# Selected configuration interaction with a rigorous bound on everything left out: two Ge–H σ bonds of digermane

Digermane (Ge₂H₆, SMILES [GeH3][GeH3], with its heavy atoms numbered from the left). Bond lengths in Å: Ge2–H6, Ge2–H7 1.50. We keep 4 electrons in 4 localized RHF/def2-SVP orbitals, and freeze the other 66. Filled in the mean field: 1 = σ(Ge2–H6), 2 = σ(Ge2–H7). Empty: 3 = σ*(Ge2–H6), 4 = σ*(Ge2–H7). The exchange integrals (pq|pq) listed below are rounded up, to keep the repulsion positive.

H = Σ h_pq E_pq + ½ Σ (pq|rs) (E_pq E_rs − δ_qr E_ps), where E_pq = a†_p↑ a_q↑ + a†_p↓ a_q↓. It is defined by these rounded integrals, in units of 5 millihartree, with h_pq = h_qp and (pq|rs) = (qp|rs) = (rs|pq). Any others are zero.
h11 = −330, h22 = −330, h33 = −202, h44 = −202, h12 = −17, h13 = 4, h14 = −11, h23 = −11, h24 = 4, h34 = −11
(11|11) = 114, (11|22) = 54, (11|33) = 96, (11|44) = 58, (22|22) = 114, (22|33) = 58, (22|44) = 96, (33|33) = 91, (33|44) = 61, (44|44) = 91
(12|12) = 2, (13|13) = 23, (14|14) = 4, (23|23) = 4, (24|24) = 23, (34|34) = 4
(11|12) = 2, (11|13) = −18, (11|23) = 6, (11|24) = 8, (11|34) = 4, (22|12) = 2, (22|13) = 8, (22|14) = 6, (22|24) = −18, (22|34) = 4, (33|12) = 1, (33|13) = −14, (33|23) = 4, (33|24) = 8, (33|34) = 3, (44|12) = 1, (44|13) = 8, (44|14) = 4, (44|24) = −14, (44|34) = 3
(12|13) = 1, (12|14) = 2, (12|23) = 2, (12|24) = 1, (12|34) = 2, (13|14) = 2, (13|23) = −1, (13|24) = 1, (13|34) = −1, (14|23) = 2, (14|24) = −1, (14|34) = 3, (23|24) = 2, (23|34) = 3, (24|34) = −1

Proved bounds are rounded outwards, and the gaps between them come from the printed numbers. Means, estimates and other approximate numbers below are rounded one at a time, so a list of them can miss its exact total in the last digit, and one that shows as zero may just be small.

Let E be the lowest energy of 4 electrons with total spin 0. Diagonalizing H among a few configurations gives an upper bound, and second-order perturbation theory estimates what the others add. The aim is to turn that estimate into a lower bound, without using any matrix element between two of the others. Write n1 = E_11, T12 = E_12 + E_21 and so on.

## A cheap bound that depends only on the occupations

Let δn = n − (2, 2, 0, 0), and let X_pq be δn_p for p = q and T_pq for p < q. Let W = ½ Σ (pq|rs) X_pq X_rs, summed over p ≤ q and r ≤ s. Then H − W is a one-electron operator, which is h plus the mean field's Hartree potential, less its Hartree energy and the self-interaction ½ Σ (pr|rq) E_pq:
H − W = −934 − 65.5 δn1 − 65.5 δn2 + 45 δn3 + 45 δn4 − 10 T12 − 2.5 T13 − T14 − T23 − 2.5 T24
Completing the square on each T in W leaves a screened repulsion between the δn alone. Rounded, with its diagonal lowered until an exact Cholesky factorization shows that W − W′ is a sum of squares, it is
W′ = 45 δn1² + 45 δn2² + 38 δn3² + 38 δn4² + 65 δn1 δn2 + 79 δn1 δn3 + 68 δn1 δn4 + 68 δn2 δn3 + 79 δn2 δn4 + 70 δn3 δn4
Squaring a_p ± a_q and its adjoint shows that ±T_pq is at most n_p + n_q, at most 4 − n_p − n_q, and so at most 2. Bound each T in H − W by the first of these if the mean field puts fewer than two electrons in p and q, by the second if it puts more, and otherwise by 2. Then H ≥ M, where
M = −948 − 55.5 δn1 − 55.5 δn2 + 45 δn3 + 45 δn4 + W′

From here on, write the occupations in a row, and measure energies from that of the mean-field determinant 2200, which is −880. M is −68 there, so it is a poor bound by itself. But it is positive for most occupations, and only one of the 19 ways to occupy the orbitals with this spin has M ≤ 0:
2200: −68

## Completing the square on the coupling

Let P project on some chosen occupations, with all their spin couplings, and Q on the rest. Take an energy L below the M of all the rest, and let D = Q (M − L) Q and C = Q H P. Then
H − L = (D + C)† D⁻¹ (D + C) + Q (H − M) Q + [P (H − L) P − C† D⁻¹ C].
The first two terms are nonnegative, so E ≥ L whenever the small matrix in brackets is. That matrix is second-order perturbation theory, with M in its denominators in place of the true energies. In each round below, the matrix in brackets was checked to be positive in exact arithmetic, and the upper bound, which is the lowest eigenvalue of PHP rounded up, was checked too. We stop if the two bounds differ by less than 1 millihartree plus 12% of the upper bound's size. Start with P as the occupations just listed.

## Round 1

P has one state. The upper bound is 0.00, and the highest L that works is −7.14. The lowest eigenvector x of the matrix in brackets has its main weights of about 1.00 on 2200.
For the main occupations outside P, the table shows the length v of the part of Hx that has them, the mean energy H̄ of that part, and how much it lowers the energy of x in perturbation theory and in the bound. The table has up to ten of them, those for which its last column is largest.

| occupations | v | H̄ | M | v²/(H̄ − L) | v²/(M − L) |
| --- | --- | --- | --- | --- | --- |
| 2020 | 4.00 | 359.0 | 193 | 0.04 | 0.08 |
| 2011 | 2.83 | 276.0 | 165 | 0.03 | 0.05 |
| 2002 | 23.00 | 245.0 | 149 | 2.10 | 3.39 |
| 1120 | 1.41 | 244.0 | 146 | 0.01 | 0.01 |
| 1111 | 3.46 | 200.0 | 140 | 0.06 | 0.08 |
| 1102 | 1.41 | 244.0 | 146 | 0.01 | 0.01 |
| 0220 | 23.00 | 245.0 | 149 | 2.10 | 3.39 |
| 0211 | 2.83 | 276.0 | 165 | 0.03 | 0.05 |
| 0202 | 4.00 | 359.0 | 193 | 0.04 | 0.08 |

Summed over everything outside P, with unrounded values, the energy of x is lowered by about 4.41 in perturbation theory and by 7.14 in the bound.
In the table, the difference is largest for 2002 and 0220, so move those into P.

## Round 2

P has three states. The upper bound is −4.24, and the highest L that works is −4.78. The lowest eigenvector x of the matrix in brackets has its main weights of about 0.98 on 2200.

Summed over everything outside P, with unrounded values, the energy of x is lowered by about 0.33 in perturbation theory and by 0.53 in the bound.
The two bounds are now close, so stop here.

## Result

So −884.78 ≤ E ≤ −884.24 is proved for this Hamiltonian. The window is 0.54 wide (about 2.7 millihartree), against the 4.24 by which the upper bound lies below the mean-field determinant. Diagonalizing in floating point gives E ≈ −884.56, which isn't part of the proof.

# The same method for two Ge–H σ bonds of digermane with its Ge2–H6, Ge2–H7 and Ge2–H8 bonds stretched to 1.75 Å

Digermane (Ge₂H₆, SMILES [GeH3][GeH3], with its heavy atoms numbered from the left), with its Ge2–H6, Ge2–H7 and Ge2–H8 bonds stretched from 1.50 to 1.75 Å. We keep 4 electrons in 4 localized RHF/def2-SVP orbitals, and freeze the other 66. Filled in the mean field: 1 = σ(Ge2–H6), 2 = σ(Ge2–H7). Empty: 3 = σ*(Ge2–H6), 4 = σ*(Ge2–H7). The exchange integrals (pq|pq) listed below are rounded up, to keep the repulsion positive.

H = Σ h_pq E_pq + ½ Σ (pq|rs) (E_pq E_rs − δ_qr E_ps), where E_pq = a†_p↑ a_q↑ + a†_p↓ a_q↓. It is defined by these rounded integrals, in units of 5 millihartree, with h_pq = h_qp and (pq|rs) = (qp|rs) = (rs|pq). Any others are zero.
h11 = −299, h22 = −299, h33 = −205, h44 = −205, h12 = −13, h14 = −9, h23 = −9, h34 = −12
(11|11) = 104, (11|22) = 48, (11|33) = 91, (11|44) = 53, (22|22) = 104, (22|33) = 53, (22|44) = 91, (33|33) = 88, (33|44) = 57, (44|44) = 88
(12|12) = 2, (13|13) = 24, (14|14) = 3, (23|23) = 3, (24|24) = 24, (34|34) = 4
(11|12) = 1, (11|13) = −15, (11|14) = −1, (11|23) = 6, (11|24) = 8, (11|34) = 3, (22|12) = 1, (22|13) = 8, (22|14) = 6, (22|23) = −1, (22|24) = −15, (22|34) = 3, (33|12) = 1, (33|13) = −12, (33|14) = −1, (33|23) = 4, (33|24) = 9, (33|34) = 2, (44|12) = 1, (44|13) = 9, (44|14) = 4, (44|23) = −1, (44|24) = −12, (44|34) = 2
(12|13) = 2, (12|14) = 1, (12|23) = 1, (12|24) = 2, (12|34) = 1, (13|14) = 2, (13|23) = −1, (13|24) = 2, (13|34) = −1, (14|23) = 1, (14|24) = −1, (14|34) = 2, (23|24) = 2, (23|34) = 2, (24|34) = −1

Let E be the lowest energy of 4 electrons with total spin 0.

## A cheap bound that depends only on the occupations

Let δn = n − (2, 2, 0, 0), and let X_pq be δn_p for p = q and T_pq for p < q. Let W = ½ Σ (pq|rs) X_pq X_rs, summed over p ≤ q and r ≤ s. Then H − W is a one-electron operator, which is h plus the mean field's Hartree potential, less its Hartree energy and the self-interaction ½ Σ (pr|rq) E_pq:
H − W = −854 − 61.5 δn1 − 61.5 δn2 + 23.5 δn3 + 23.5 δn4 − 9 T12 − 2 T13 − T14 − T23 − 2 T24 − 4 T34
Completing the square on each T in W leaves a screened repulsion between the δn alone. Rounded, with its diagonal lowered until an exact Cholesky factorization shows that W − W′ is a sum of squares, it is
W′ = 41 δn1² + 41 δn2² + 37 δn3² + 37 δn4² + 60 δn1 δn2 + 75 δn1 δn3 + 64 δn1 δn4 + 64 δn2 δn3 + 75 δn2 δn4 + 67 δn3 δn4
Squaring a_p ± a_q and its adjoint shows that ±T_pq is at most n_p + n_q, at most 4 − n_p − n_q, and so at most 2. Bound each T in H − W by the first of these if the mean field puts fewer than two electrons in p and q, by the second if it puts more, and otherwise by 2. Then H ≥ M, where
M = −866 − 52.5 δn1 − 52.5 δn2 + 19.5 δn3 + 19.5 δn4 + W′

From here on, write the occupations in a row, and measure energies from that of the mean-field determinant 2200, which is −800. M is −66 there, so it is a poor bound by itself. But it is positive for most occupations, and only one of the 19 ways to occupy the orbitals with this spin has M ≤ 0:
2200: −66

## Completing the square on the coupling

In each round below, the matrix in brackets was checked to be positive in exact arithmetic, and the upper bound, which is the lowest eigenvalue of PHP rounded up, was checked too. Start with P as the occupations just listed.

## Round 1

P has one state. The upper bound is 0.00, and the highest L that works is −11.75. The lowest eigenvector x of the matrix in brackets has its main weights of about 1.00 on 2200.

| occupations | v | H̄ | M | v²/(H̄ − L) | v²/(M − L) |
| --- | --- | --- | --- | --- | --- |
| 2020 | 3.00 | 300.0 | 134 | 0.03 | 0.06 |
| 2011 | 2.83 | 218.0 | 105 | 0.03 | 0.07 |
| 2002 | 24.00 | 190.0 | 90 | 2.86 | 5.66 |
| 1120 | 1.41 | 191.0 | 90 | 0.01 | 0.02 |
| 1111 | 3.46 | 206.0 | 83 | 0.05 | 0.13 |
| 1102 | 1.41 | 191.0 | 90 | 0.01 | 0.02 |
| 0220 | 24.00 | 190.0 | 90 | 2.86 | 5.66 |
| 0211 | 2.83 | 218.0 | 105 | 0.03 | 0.07 |
| 0202 | 3.00 | 300.0 | 134 | 0.03 | 0.06 |

Summed over everything outside P, with unrounded values, the energy of x is lowered by about 5.91 in perturbation theory and by 11.75 in the bound.
In the table, the difference is largest for 2002 and 0220, so move those into P.

## Round 2

P has three states. The upper bound is −5.88, and the highest L that works is −6.71. The lowest eigenvector x of the matrix in brackets has its main weights of about 0.97 on 2200, 0.02 on 2002 and 0.02 on 0220.

Summed over everything outside P, with unrounded values, the energy of x is lowered by about 0.41 in perturbation theory and by 0.84 in the bound.
The two bounds are now close, so stop here.

## Result

So −806.71 ≤ E ≤ −805.88 is proved for this Hamiltonian. The window is 0.83 wide (about 4.2 millihartree), against the 5.88 by which the upper bound lies below the mean-field determinant. Diagonalizing in floating point gives E ≈ −806.27, which isn't part of the proof.

# The same method for two Ge–H σ bonds of digermane with its Ge2–H6, Ge2–H7 and Ge2–H8 bonds stretched to 2.45 Å

Digermane (Ge₂H₆, SMILES [GeH3][GeH3], with its heavy atoms numbered from the left), with its Ge2–H6, Ge2–H7 and Ge2–H8 bonds stretched from 1.50 to 2.45 Å. We keep 4 electrons in 4 localized RHF/def2-SVP orbitals, and freeze the other 66. Filled in the mean field: 1 = σ(Ge2–H6), 2 = σ(Ge2–H7). Empty: 3 = σ*(Ge2–H6), 4 = σ*(Ge2–H7). The exchange integrals (pq|pq) listed below are rounded up, to keep the repulsion positive.

H = Σ h_pq E_pq + ½ Σ (pq|rs) (E_pq E_rs − δ_qr E_ps), where E_pq = a†_p↑ a_q↑ + a†_p↓ a_q↓. It is defined by these rounded integrals, in millihartree, with h_pq = h_qp and (pq|rs) = (qp|rs) = (rs|pq). Any others are zero.
h11 = −1137, h22 = −1137, h33 = −952, h44 = −952, h12 = −10, h13 = −15, h14 = −11, h23 = −11, h24 = −15, h34 = −27
(11|11) = 374, (11|22) = 195, (11|33) = 367, (11|44) = 216, (22|22) = 374, (22|33) = 216, (22|44) = 367, (33|33) = 387, (33|44) = 242, (44|44) = 387
(12|12) = 9, (13|13) = 117, (14|14) = 9, (23|23) = 9, (24|24) = 117, (34|34) = 14
(11|12) = −5, (11|13) = −63, (11|14) = −12, (11|23) = 19, (11|24) = 41, (11|34) = 7, (22|12) = −5, (22|13) = 41, (22|14) = 19, (22|23) = −12, (22|24) = −63, (22|34) = 7, (33|12) = −5, (33|13) = −48, (33|14) = −10, (33|23) = 17, (33|24) = 49, (33|34) = 4, (44|12) = −5, (44|13) = 49, (44|14) = 17, (44|23) = −10, (44|24) = −48, (44|34) = 4
(12|13) = 15, (12|14) = 3, (12|23) = 3, (12|24) = 15, (12|34) = 2, (13|14) = 10, (13|23) = −10, (13|24) = 14, (13|34) = −10, (14|23) = 2, (14|24) = −10, (14|34) = 8, (23|24) = 10, (23|34) = 8, (24|34) = −10

Let E be the lowest energy of 4 electrons with total spin 0.

## A cheap bound that depends only on the occupations

Let δn = n − (2, 2, 0, 0), and let X_pq be δn_p for p = q and T_pq for p < q. Let W = ½ Σ (pq|rs) X_pq X_rs, summed over p ≤ q and r ≤ s. Then H − W is a one-electron operator, which is h plus the mean field's Hartree potential, less its Hartree energy and the self-interaction ½ Σ (pr|rq) E_pq:
H − W = −3290 − 253.5 δn1 − 253.5 δn2 − 49.5 δn3 − 49.5 δn4 − 15 T12 − 9 T13 − 2 T14 − 2 T23 − 9 T24 − 13 T34
Completing the square on each T in W leaves a screened repulsion between the δn alone. Rounded, with its diagonal lowered until an exact Cholesky factorization shows that W − W′ is a sum of squares, it is
W′ = 146.5 δn1² + 146.5 δn2² + 156.5 δn3² + 156.5 δn4² + 257 δn1 δn2 + 294 δn1 δn3 + 269 δn1 δn4 + 269 δn2 δn3 + 294 δn2 δn4 + 282 δn3 δn4
Squaring a_p ± a_q and its adjoint shows that ±T_pq is at most n_p + n_q, at most 4 − n_p − n_q, and so at most 2. Bound each T in H − W by the first of these if the mean field puts fewer than two electrons in p and q, by the second if it puts more, and otherwise by 2. Then H ≥ M, where
M = −3334 − 238.5 δn1 − 238.5 δn2 − 62.5 δn3 − 62.5 δn4 + W′

From here on, write the occupations in a row, and measure energies from that of the mean-field determinant 2200, which is −3038. M is −296 there, so it is a poor bound by itself. But it is positive for most occupations, and only five of the 19 ways to occupy the orbitals with this spin have M ≤ 0:
2200: −296, 2110: −86, 2101: −111, 1210: −111, 1201: −86

## Completing the square on the coupling

In each round below, the matrix in brackets was checked to be positive in exact arithmetic, and the upper bound, which is the lowest eigenvalue of PHP rounded up, was checked too. Start with P as the occupations just listed.

## Round 1

P has five states. The upper bound is 0.0, and the highest L that works is −131.1. The lowest eigenvector x of the matrix in brackets has its main weights of about 1.00 on 2200.

| occupations | v | H̄ | M | v²/(H̄ − L) | v²/(M − L) |
| --- | --- | --- | --- | --- | --- |
| 2020 | 8.0 | 855 | 192 | 0.1 | 0.2 |
| 2011 | 10.2 | 530 | 111 | 0.2 | 0.4 |
| 2002 | 118.4 | 467 | 92 | 23.4 | 62.8 |
| 1120 | 12.6 | 491 | 106 | 0.3 | 0.7 |
| 1111 | 27.9 | 660 | 75 | 1.0 | 3.8 |
| 1102 | 12.6 | 491 | 106 | 0.3 | 0.7 |
| 1012 | 4.1 | 809 | 279 | 0.0 | 0.0 |
| 0220 | 118.4 | 467 | 92 | 23.4 | 62.8 |
| 0211 | 10.2 | 530 | 111 | 0.2 | 0.4 |
| 0202 | 8.0 | 855 | 192 | 0.1 | 0.2 |

Summed over everything outside P, with unrounded values, the energy of x is lowered by about 48.9 in perturbation theory and by 132.2 in the bound.
In the table, the difference is largest for 2002 and 0220, so move those into P.

## Round 2

P has seven states. The upper bound is −53.0, and the highest L that works is −68.9. The lowest eigenvector x of the matrix in brackets has its main weights of about 0.88 on 2200, 0.05 on 2002 and 0.05 on 0220.

| occupations | v | H̄ | M | v²/(H̄ − L) | v²/(M − L) |
| --- | --- | --- | --- | --- | --- |
| 2020 | 5.5 | 855 | 192 | 0.0 | 0.1 |
| 2011 | 26.0 | 530 | 111 | 1.1 | 3.8 |
| 1120 | 23.2 | 491 | 106 | 1.0 | 3.1 |
| 1111 | 10.9 | 674 | 75 | 0.2 | 0.8 |
| 1102 | 23.2 | 491 | 106 | 1.0 | 3.1 |
| 1021 | 8.3 | 744 | 304 | 0.1 | 0.2 |
| 0211 | 26.0 | 530 | 111 | 1.1 | 3.8 |
| 0202 | 5.5 | 855 | 192 | 0.0 | 0.1 |
| 0112 | 8.3 | 744 | 304 | 0.1 | 0.2 |
| 0022 | 54.6 | 944 | 484 | 2.9 | 5.4 |

Summed over everything outside P, with unrounded values, the energy of x is lowered by about 7.5 in perturbation theory and by 20.5 in the bound.
In the table, the difference is largest for 2011, 1120, 1111, 1102, 0211 and 0022, so move those into P.

## Round 3

P has 14 states. The upper bound is −57.9, and the highest L that works is −59.6. The lowest eigenvector x of the matrix in brackets has its main weights of about 0.89 on 2200, 0.05 on 2002 and 0.05 on 0220.

Summed over everything outside P, with unrounded values, the energy of x is lowered by about 0.8 in perturbation theory and by 1.9 in the bound.
The two bounds are now close, so stop here.

## Result

So −3097.6 ≤ E ≤ −3095.9 is proved for this Hamiltonian. The window is 1.7 millihartree wide, against the 57.9 by which the upper bound lies below the mean-field determinant. Diagonalizing in floating point gives E ≈ −3096.6, which isn't part of the proof.

# The same method for 6 electrons in 5 orbitals of the molecule CCC=C(C)S

The molecule C₅H₁₀S (SMILES CCC=C(C)S, with its heavy atoms numbered from the left). Bond lengths in Å: C3–C4 1.33; C4–C5 1.49. We keep 6 electrons in 5 localized RHF/6-31G orbitals, and freeze the other 50. Filled in the mean field: 1 = σ(C4–C5), 2 = π(C3–C4), 3 = p(S). Empty: 4 = π*(C3–C4), 5 = σ*(C4–C5). The exchange integrals (pq|pq) listed below are rounded up, to keep the repulsion positive.

H = Σ h_pq E_pq + ½ Σ (pq|rs) (E_pq E_rs − δ_qr E_ps), where E_pq = a†_p↑ a_q↑ + a†_p↓ a_q↓. It is defined by these rounded integrals, in millihartree, with h_pq = h_qp and (pq|rs) = (qp|rs) = (rs|pq). Any others are zero.
h11 = −2649, h22 = −2023, h33 = −1739, h44 = −1730, h55 = −1652, h13 = −3, h14 = 1, h15 = −215, h23 = −100, h24 = 286, h34 = 57, h35 = −2
(11|11) = 697, (11|22) = 374, (11|33) = 228, (11|44) = 395, (11|55) = 639, (22|22) = 457, (22|33) = 224, (22|44) = 465, (22|55) = 370, (33|33) = 459, (33|44) = 233, (33|55) = 224, (44|44) = 496, (44|55) = 393, (55|55) = 635
(12|12) = 20, (13|13) = 1, (14|14) = 24, (15|15) = 153, (23|23) = 5, (24|24) = 139, (25|25) = 14, (34|34) = 14, (35|35) = 1, (45|45) = 21
(11|15) = 17, (11|23) = 16, (11|24) = −114, (11|34) = −23, (11|35) = 1, (22|15) = 78, (22|23) = 1, (22|24) = −5, (22|34) = −36, (33|15) = 28, (33|23) = 9, (33|24) = −37, (33|34) = 38, (33|35) = −1, (44|15) = 89, (44|24) = −4, (44|34) = −38, (55|15) = 6, (55|23) = 15, (55|24) = −110, (55|34) = −23, (55|35) = 1
(12|13) = 2, (12|14) = −20, (12|25) = 14, (12|35) = 2, (12|45) = −18, (13|14) = −2, (13|25) = 2, (13|45) = −2, (14|25) = −16, (14|35) = −2, (14|45) = 21, (15|23) = 5, (15|24) = −41, (15|34) = −7, (23|24) = −21, (24|34) = −6, (25|35) = 1, (25|45) = −16, (35|45) = −2

Let E be the lowest energy of 6 electrons with total spin 0.

## A cheap bound that depends only on the occupations

Let δn = n − (2, 2, 2, 0, 0), and let X_pq be δn_p for p = q and T_pq for p < q. Let W = ½ Σ (pq|rs) X_pq X_rs, summed over p ≤ q and r ≤ s. Then H − W is a one-electron operator, which is h plus the mean field's Hartree potential, less its Hartree energy and the self-interaction ½ Σ (pr|rq) E_pq:
H − W = −8302 − 498.5 δn1 − 230.5 δn2 − 157 δn3 + 109 δn4 + 402 δn5 − 3 T13 + T14 + 2 T15 − 51.5 T23 − 3.5 T24 + 27.5 T34 − 2 T35
Completing the square on each T in W leaves a screened repulsion between the δn alone. Rounded, with its diagonal lowered until an exact Cholesky factorization shows that W − W′ is a sum of squares, it is
W′ = 263.5 δn1² + 168.5 δn2² + 157 δn3² + 177.5 δn4² + 232.5 δn5² + 307 δn1 δn2 + 296 δn1 δn3 + 326 δn1 δn4 + 471 δn1 δn5 + 308 δn2 δn3 + 337 δn2 δn4 + 307 δn2 δn5 + 322 δn3 δn4 + 298 δn3 δn5 + 328 δn4 δn5
Squaring a_p ± a_q and its adjoint shows that ±T_pq is at most n_p + n_q, at most 4 − n_p − n_q, and so at most 2. Bound each T in H − W by the first of these if the mean field puts fewer than two electrons in p and q, by the second if it puts more, and otherwise by 2. Then H ≥ M, where
M = −8374 − 495.5 δn1 − 179 δn2 − 102.5 δn3 + 109 δn4 + 402 δn5 + W′

From here on, write the occupations in a row, and measure energies from that of the mean-field determinant 22200, which is −7957. M is −417 there, so it is a poor bound by itself. But it is positive for most occupations, and only three of the 45 ways to occupy the orbitals with this spin have M ≤ 0:
22200: −417, 22110: −193, 21210: −120

## Completing the square on the coupling

In each round below, the matrix in brackets was checked to be positive in exact arithmetic, and the upper bound, which is the lowest eigenvalue of PHP rounded up, was checked too. Start with P as the occupations just listed.

## Round 1

P has three states. The upper bound is 0.0, and the highest L that works is −90.8. The lowest eigenvector x of the matrix in brackets has its main weights of about 1.00 on 22200.

| occupations | v | H̄ | M | v²/(H̄ − L) | v²/(M − L) |
| --- | --- | --- | --- | --- | --- |
| 22101 | 1.4 | 806 | 179 | 0.0 | 0.0 |
| 22020 | 13.5 | 1373 | 56 | 0.1 | 1.2 |
| 21120 | 8.3 | 817 | 108 | 0.1 | 0.3 |
| 20220 | 139.1 | 719 | 195 | 23.9 | 67.7 |
| 20202 | 14.0 | 1722 | 1121 | 0.1 | 0.2 |
| 12210 | 1.4 | 701 | 302.5 | 0.0 | 0.0 |
| 12111 | 12.1 | 1518 | 729.5 | 0.1 | 0.2 |
| 11211 | 71.6 | 1496 | 804.5 | 3.2 | 5.7 |
| 02220 | 24.0 | 1757 | 1252 | 0.3 | 0.4 |
| 02202 | 153.0 | 1912 | 1478 | 11.7 | 14.9 |

Summed over everything outside P, with unrounded values, the energy of x is lowered by about 39.5 in perturbation theory and by 90.8 in the bound.
In the table, the difference is largest for 20220, so move that into P.

## Round 2

P has four states. The upper bound is −25.9, and the highest L that works is −51.5. The lowest eigenvector x of the matrix in brackets has its main weights of about 0.96 on 22200 and 0.04 on 20220.

| occupations | v | H̄ | M | v²/(H̄ − L) | v²/(M − L) |
| --- | --- | --- | --- | --- | --- |
| 22020 | 16.4 | 1373 | 56 | 0.2 | 2.5 |
| 21120 | 24.1 | 817 | 108 | 0.7 | 3.6 |
| 20202 | 9.8 | 1722 | 1121 | 0.1 | 0.1 |
| 12111 | 14.8 | 1516 | 729.5 | 0.1 | 0.3 |
| 11211 | 62.0 | 1429 | 804.5 | 2.6 | 4.5 |
| 10221 | 4.0 | 1802 | 1121.5 | 0.0 | 0.0 |
| 02220 | 19.7 | 1757 | 1252 | 0.2 | 0.3 |
| 02202 | 150.2 | 1912 | 1478 | 11.5 | 14.7 |
| 02112 | 5.2 | 2375 | 1702 | 0.0 | 0.0 |
| 00222 | 28.9 | 2633 | 2098 | 0.3 | 0.4 |

Summed over everything outside P, with unrounded values, the energy of x is lowered by about 15.7 in perturbation theory and by 26.5 in the bound.
In the table, the difference is largest for 22020, 21120, 11211 and 02202, so move those into P.

## Round 3

P has nine states. The upper bound is −40.8, and the highest L that works is −42.3. The lowest eigenvector x of the matrix in brackets has its main weights of about 0.96 on 22200 and 0.03 on 20220.

Summed over everything outside P, with unrounded values, the energy of x is lowered by about 1.0 in perturbation theory and by 1.4 in the bound.
The two bounds are now close, so stop here.

## Result

So −7999.3 ≤ E ≤ −7997.8 is proved for this Hamiltonian. The window is 1.5 millihartree wide, against the 40.8 by which the upper bound lies below the mean-field determinant. Diagonalizing in floating point gives E ≈ −7998.9, which isn't part of the proof.